A spin glass with unequal bonds on the three-leg ladder, repeating every 24 sites

The infinite three-leg ladder consists of the integer points (x, y) with y = 0, 2 (type A) or 1 (type B), with metric R² = x² + y². Spins σ = ±1 have H = −Σ J σσ′, with bonds on the pairs at R² = 1. The couplings have period (8,0). A cell's sites are a (0,0), b (1,0), c (2,0), d (3,0), e (4,0), f (5,0), g (6,0), h (7,0), i (0,1), j (1,1), k (2,1), l (3,1), m (4,1), n (5,1), o (6,1), p (7,1), q (0,2), r (1,2), s (2,2), t (3,2), u (4,2), v (5,2), w (6,2), x (7,2). Two letters name a bond, which may cross into the next cell. Unless listed, J = 1.

Sample 1: J = −1 on ab, bj, cd, jk, mu, nv, rs, vw; J = −2 on kl; J = 2 on ck, ef, go, ip, jr, wx; J = −3 on lt, no, qx; J = 3 on ah, px, qr.
Sample 2: J = −1 on qr, vw; J = −2 on ef; J = 2 on bj, de, dl, gh, hp, lm, mn, ow, px, tu; J = −3 on bc, fg; J = 3 on ai, em, ip, jk, kl, rs, st, wx.
Sample 3: J = −1 on bc, bj, em, go, hp, ip, jr, lm, lt, mu, vw; J = −2 on ah; J = 2 on cd, gh, iq, ks; J = −3 on ck, dl, mn, nv, tu; J = 3 on de, ef, kl.
Sample 4: J = −1 on gh, hp, ij, no, uv, vw; J = −2 on wx; J = 2 on ah, ck, em, fg, jk, jr, qr, st; J = −3 on ow; J = 3 on ab, de, dl, mn, qx, rs, tu.

Bound each sample's ground-state energy per cell, E₀, over all configurations of the infinite lattice.

Per cell, E = −S + 2W, where S is the sum of the strengths |J|, and W is that sum over the broken (positive) terms. A loop with a negative product of J is frustrated: it must break a bond. If such loops are weighted so that those through each term add to at most its strength, their total weight is at most W. Those tried here repeat no letter, and loops must close in the infinite lattice.

Sample 1 has S = 59. Its shortest candidates have 4 terms (fgon, ipxq, nowv), and the best weights give W ≥ 3. Breaking fg, iq, nv in every cell would pay for these, but gives ijrqxp no break. Allowing up to 6, 8 terms (10, 29 candidates) gives 4, 5.
The certificate puts weight 1 on fgon, ipxq, nowv, ijrqxp, abjrqxph. So E₀ ≥ −59 + 2·5 = −49.
Setting σ = +1 only on d, e, f, j, l, m, n, q, r breaks ab, fg, ij, iq, vw, so W = 5 and E₀ = −49. The shortest loops proved 60% of W.

Sample 2 has S = 71. Its shortest candidates have 4 terms (bckj, efnm, fgon, ijrq, nowv), and the best weights give W ≥ 4. Breaking ck, fn, ij, nv in every cell would pay for these, but gives abjrqi no break. Allowing up to 6 terms (16 candidates) gives 5.
The certificate puts weight 1 on bckj, efnm, ijrq, nowv, bcdlkj. So E₀ ≥ −71 + 2·5 = −61.
Setting σ = −1 only on c, f breaks cd, ck, fn, qr, vw, so W = 5 and E₀ = −61. The shortest loops proved 80% of W.

Sample 3 has S = 61. Its shortest candidates have 4 terms (abji, ahpi, bckj, deml, fgon, ijrq, ipxq, jksr, klts, mnvu), and the best weights give W ≥ 7.
The certificate puts weight 1 on bckj, deml, fgon, ijrq, ipxq, klts, mnvu. So E₀ ≥ −61 + 2·7 = −47.
Setting σ = −1 only on c, d, e, f, g, h, j, m, u, v breaks em, fn, ij, ip, jk, lt, mu, so W = 7 and E₀ = −47. A ground state can break terms with spare strength only at zero density, and here these are ab, ah, ai, cd, ck, de, dl, ef, gh, hp, kl, ks, mn, nv, op, ow, rs, tu, vw, wx.

Sample 4 has S = 65. Its shortest candidates have 4 terms (abji, ahpi, fgon, ijrq, mnvu, nowv), and the best weights give W ≥ 4.
The certificate puts weight 1 on ahpi, fgon, ijrq, mnvu. So E₀ ≥ −65 + 2·4 = −57.
Setting σ = +1 only on h, o, p, v, x, and reversing all spins with each step of (8,0), breaks go, hp, ij, nv, so W = 4 and E₀ = −57.

All this took 0.2 s, with the cell's loops already listed.